The head of the 1 ← 0 band of ²⁰⁹Bi¹⁸O⁻

For the ³Σ⁻ state of ²⁰⁹Bi¹⁸O⁻, with electron spin ignored, let ρ = r/(1.991 Å) > 0 be the scaled bond length and z = 1 − 1/ρ. At rotational quantum number J, in cm⁻¹,

H_J = 0.2566(−d²/dρ² + J(J + 1)/ρ²) + V, V = 367500z² − 462000z³ − 233000z⁴ − 547000z⁵ + 13000000z⁶.

The constant B = 0.2566 belongs to the reduced mass 16.572 u. V was fitted to B3LYP/def2-TZVPPD energies from 1.78 to 2.32 Å (rms error 2 cm⁻¹ about its unrounded minimum) and made to keep a single well outside that range; the rounded numbers define H_J.

Its eigenvalues are E(v, J), v = 0, 1, …. The R branch has lines R(J) = E(1, J + 1) − E(0, J). Find a J at which they stop rising and turn back, and prove it. All claims are about this model, not about experiment.

Bounds, including derived ones, are rounded outwards (lower ones down, upper ones up). Widths come from the rounded bounds, not all of which are printed.

An uncertified grid solution has rotational constants B₀ = 0.255872 and B₁ = 0.254412. With m = J + 1 the lines are then near 608.74 + 0.510284m − 0.00146m², highest at J ≈ 173.8. The centrifugal term −4Dm³, with D = 0.2566²/367500 = 1.79×10⁻⁷, moves this to 155.7, and the grid's own lines peak at J = 153. A proof needs opposite signs for

R(153) − R(152) = E(1, 154) − E(1, 153) − E(0, 153) + E(0, 152),
R(154) − R(153) = E(1, 155) − E(1, 154) − E(0, 154) + E(0, 153).

Upper bounds alone decide neither. Sharp lower bounds up to v = 1 need a rough one on v = 2. Sturm's theorem gives V ≥ 269000(z + 0.004)² − 17 on z < 1. This Kratzer potential has the exact levels 269000·1.004²·(1 − g/n²) − 17, with g = 269000/0.2566 = 1048324.24 and n = v + ½ + √(g + (J + ½)²). Hence E(2, 152) ≥ 7144.5 (n = 1037.671720), E(2, 153) ≥ 7219.6 (n = 1037.819511), E(2, 154) ≥ 7295.3 (n = 1037.968247) and E(2, 155) ≥ 7371.3 (n = 1038.117927).

At J = 154, the 2 functions ρ^(1163.6 + k) exp(−1140ρ), k = 0, 1, have Ritz values θ = 6311.36, 6885.03, rounded up. The residuals (H − θᵢ)φᵢ of the Ritz vectors have the Gram matrix

G ≈ [98.66, −22.02; −22.02, 381.2].

The distances to 7295.3 are d = 983.9, 410.3. Lehmann's lower bounds are the eigenvalues of the matrix form of Temple's formula,

θᵢδᵢⱼ − Gᵢⱼ/√(dᵢdⱼ) ≈ [6311.25, 0.03; 0.03, 6884.09],

namely E(0, 154) ≥ 6311.25 and E(1, 154) ≥ 6884.09.

The table's first two rows take their upper bounds from ρ^1163.6 to ρ^1164.6, times exp(−1140ρ), and each later row adds one power at either end. Widths of enclosures are relative to 2B = 0.5132, the spacing of lines near the band's origin. Bounds that are not printed are kept to 7 decimals. Lehmann's times leave out optimizing the Kratzer potential and the exponents.

lower bounds | width of E(0, 154) | width of E(1, 154) | R(153) − R(152) | R(154) − R(153) | time
Kratzer | 6970% | 19300% | [−135, 135] | [−135, 135] | 200 ms
Lehmann, 2 functions | 21% | 183% | [−1.1, 1.1] | [−1.1, 1.1] | 20 ms
Lehmann, 4 functions | 0.14% | 179% | [−1.0, 1.0] | [−1.0, 1.0] | 20 ms
Lehmann, 6 functions | 0.010% | 0.16% | [−0.0004, 0.0015] | [−0.0042, −0.0024] | 30 ms
Lehmann, 8 functions | 3.9×10⁻⁵% | 0.0030% | [0.000485, 0.000514] | [−0.003326, −0.003290] | 40 ms
Lehmann, 10 functions | 1.9×10⁻⁵% | 0.00012% | [0.0005004, 0.0005018] | [−0.0033068, −0.0033054] | 40 ms

Both signs are first decided with 8 functions. The last row gives

J | E(0, J) | E(1, J + 1) | R(J)
152 | [6159.4215785, 6159.4215786] | [6809.0935693, 6809.0935699] | [649.6719907, 649.6719914]
153 | [6235.1278011, 6235.1278012] | [6884.8002930, 6884.8002936] | [649.6724918, 649.6724925]
154 | [6311.2943569, 6311.2943570] | [6960.9635427, 6960.9635433] | [649.6691857, 649.6691864]

So the R branch of ²⁰⁹Bi¹⁸O⁻ turns back at J = 153, about 40.9 cm⁻¹ above the band's origin. The rigid estimate 173.8 is 21 lines too late, and the corrected one, 155.7, is 3 lines too late.

Gaps and ratios use the printed bounds unless stated. Intermediate decimals and uncertified values are each rounded from full precision, but the formula for the lines and both estimates of J use the printed constants.